Three quarks of masses 2, 5 and 15 with a Coulomb strength of 0.6

In the 3D continuum (ħ = 1), with no exchange symmetry imposed, H = p₁²/4 + p₂²/10 + p₃²/30 + Σ (rᵢⱼ − 0.6/rᵢⱼ). Bound the lowest energy E at zero total momentum.

Final and intermediate bounds are rounded outwards (lower ones down, upper ones up), with their coefficients rounded in the safe direction. Gaps come from the printed numbers.

1. Sharing the kinetic energy. Each of these momenta is conjugate to its pair's separation, and is squared using p₁ + p₂ + p₃ = 0:
k₁₂ = 0.7p₁ − 0.3p₂, k₁₂² = 0.7p₁² + 0.3p₂² − 0.21p₃²
k₁₃ = 0.8p₁ − p₃/5, k₁₃² = 0.8p₁² − 0.16p₂² + p₃²/5
k₂₃ = 2p₂/3 − p₃/3, k₂₃² = −2p₁²/9 + 2p₂²/3 + p₃²/3
The kinetic energy is at least 0.186k₁₂² + 0.18k₁₃² + 0.109k₂₃², term by term:
p₁²: 0.7·0.186 + 0.8·0.18 − (2/9)·0.109 ≤ 1/4
p₂²: 0.3·0.186 − 0.16·0.18 + (2/3)·0.109 ≤ 0.1
p₃²: −0.21·0.186 + 0.2·0.18 + (1/3)·0.109 ≤ 1/30

2. The pairs. H is at least the sum of three pair Hamiltonians, each its ak² plus its potential. If φu > 0 and Q = r(h − ε)(φu)/φ ≥ 0, then h ≥ ε, by Barta's inequality. The polynomial u is the series solution of Q = 0, cut off and rounded down.
As 0.186 ≥ 1/5.38, pair 12 is at least h/5.38, with h = −∇² − 3.228/r + 5.38r.
ε = 1.05, φ = exp(−3.6r): Q = −ru″ − (2 − 7.2r)u′ + (3.972 − 14.01r + 5.38r²)u.
Then u = 1 + 1.98r + 1.35r² gives Q ≥ 0.012 + 0.01056r + 2.442r² − 8.262r³ + 7.263r⁴ ≥ 0, as 8.262² ≤ 4·2.442·7.263.
As 0.18 ≥ 1/5.56, pair 13 is at least h/5.56, with h = −∇² − 3.336/r + 5.56r.
ε = 0.95, φ = exp(−3.7r): Q = −ru″ − (2 − 7.4r)u′ + (4.064 − 14.64r + 5.56r²)u.
Then u = 1 + 2.032r + 1.442r² gives Q ≥ 0.002848r + 3.0134r² − 9.8130r³ + 8.0175r⁴ ≥ 0, as 9.8130² ≤ 4·3.0134·8.0175.
As 0.109 ≥ 1/9.18, pair 23 is at least h/9.18, with h = −∇² − 5.508/r + 9.18r.
ε = −3.38, φ = exp(−4.9r): Q = −ru″ − (2 − 9.8r)u′ + (4.292 − 20.63r + 9.18r²)u.
Then u = 1 + 2.146r + 1.601r² gives Q ≥ 0.005432r + 3.1591r² − 13.329r³ + 14.697r⁴ ≥ 0, as 13.329² ≤ 4·3.1591·14.697.
So E ≥ 1.05/5.38 + 0.95/5.56 − 3.38/9.18 ≥ −0.003.

3. A Gaussian. Take ψ = exp(−(2r₁₂² + 3r₁₃² + 7r₂₃²)/2), and read its coefficients as conductances, with Laplacian
L = [5, −2, −3; −2, 9, −7; −3, −7, 10].
With node 3 grounded, its inverse is [9, 2; 2, 5]/41.
The resistances Rᵢⱼ are 10 (12), 9 (13) and 5 (23), over 41. Each component of rᵢⱼ has the variance Rᵢⱼ/2, so ⟨r⟩ = 2√(R/π) and ⟨1/r⟩ = 2/√(πR), while ⟨pᵢ²⟩ = 3Lᵢᵢ/2. The kinetic energy is (3/4)(5/2 + 9/5 + 10/15) = 3.725, Σ⟨1/r⟩ = 2√(41/π)·(1/√10 + 1/√9 + 1/√5) ≥ 7.9243, and Σ⟨r⟩ = 2(√10 + √9 + √5)/√(41π) ≤ 1.4800.

4. The upper bound. Stretching that state by t gives ⟨H⟩ ≤ 3.725/t² + 1.48t − 4.7545/t. At t = 1.12, E ≤ 0.383.

Result: −0.003 ≤ E ≤ 0.383. The gap is 13.0% of the trial state's kinetic energy, 3.725/1.12² ≈ 2.97. Exact pair levels, which guided each ε, would give 0.079, and a basis of Gaussians gives 0.166 (both uncertified).

Second case. With no exchange symmetry imposed, H = p₁²/4 + p₂²/10 + p₃²/30 + Σ (rᵢⱼ − 1/rᵢⱼ).

1. Sharing the kinetic energy.
k₁₂ = 0.72p₁ − 0.28p₂, k₁₂² = 0.72p₁² + 0.28p₂² − 0.2016p₃²
k₁₃ = 5p₁/6 − p₃/6, k₁₃² = 5p₁²/6 − 5p₂²/36 + p₃²/6
k₂₃ = 5p₂/8 − 3p₃/8, k₂₃² = −15p₁²/64 + 5p₂²/8 + 3p₃²/8
The kinetic energy is at least 0.187k₁₂² + 0.17k₁₃² + 0.113k₂₃², term by term:
p₁²: 0.72·0.187 + (5/6)·0.17 − (15/64)·0.113 ≤ 1/4
p₂²: 0.28·0.187 − (5/36)·0.17 + (5/8)·0.113 ≤ 0.1
p₃²: −0.2016·0.187 + (1/6)·0.17 + (3/8)·0.113 ≤ 1/30

2. The pairs.
As 0.187 ≥ 1/5.35, pair 12 is at least h/5.35, with h = −∇² − 5.35/r + 5.35r.
ε = −4.52, φ = exp(−4.4r): Q = −ru″ − (2 − 8.8r)u′ + (3.45 − 14.84r + 5.35r²)u.
Then u = 1 + 1.725r + 1.048r² gives Q ≥ 0.00325r + 1.8114r² − 6.3236r³ + 5.6068r⁴ ≥ 0, as 6.3236² ≤ 4·1.8114·5.6068.
As 0.17 ≥ 1/5.89, pair 13 is at least h/5.89, with h = −∇² − 5.89/r + 5.89r.
ε = −6.01, φ = exp(−4.6r): Q = −ru″ − (2 − 9.2r)u′ + (3.31 − 15.15r + 5.89r²)u.
Then u = 1 + 1.655r + 0.9256r² gives Q ≥ 0.00045r + 0.91152r² − 4.2749r³ + 5.4517r⁴ ≥ 0, as 4.2749² ≤ 4·0.91152·5.4517.
As 0.113 ≥ 1/8.85, pair 23 is at least h/8.85, with h = −∇² − 8.85/r + 8.85r.
ε = −16.92, φ = exp(−5.5r): Q = −ru″ − (2 − 11r)u′ + (2.15 − 13.33r + 8.85r²)u.
Then u = 1 + 1.075r gives Q ≥ 0.80625r − 5.4798r² + 9.5137r³ ≥ 0, as 5.4798² ≤ 4·0.80625·9.5137.
So E ≥ −4.52/5.35 − 6.01/5.89 − 16.92/8.85 ≥ −3.778.

3. A Gaussian. Take ψ = exp(−(r₁₂² + 2r₁₃² + 5r₂₃²)/2), and read its coefficients as conductances, with Laplacian
L = [3, −1, −2; −1, 6, −5; −2, −5, 7].
With node 3 grounded, its inverse is [6, 1; 1, 3]/17.
The resistances Rᵢⱼ are 7 (12), 6 (13) and 3 (23), over 17. The kinetic energy is (3/4)(3/2 + 6/5 + 7/15) = 19/8, Σ⟨1/r⟩ = 2√(17/π)·(1/√7 + 1/√6 + 1/√3) ≥ 6.3438, and Σ⟨r⟩ = 2(√7 + √6 + √3)/√(17π) ≤ 1.8685.

4. The upper bound. Stretching that state by t gives ⟨H⟩ ≤ 19/(8t²) + 1.8685t − 6.3438/t. At t = 0.66, E ≤ −2.926.

Result: −3.778 ≤ E ≤ −2.926. The gap is 15.6% of the trial state's kinetic energy, (19/8)/0.66² ≈ 5.45. Exact pair levels would give −3.721, and a basis of Gaussians gives −3.494 (both uncertified).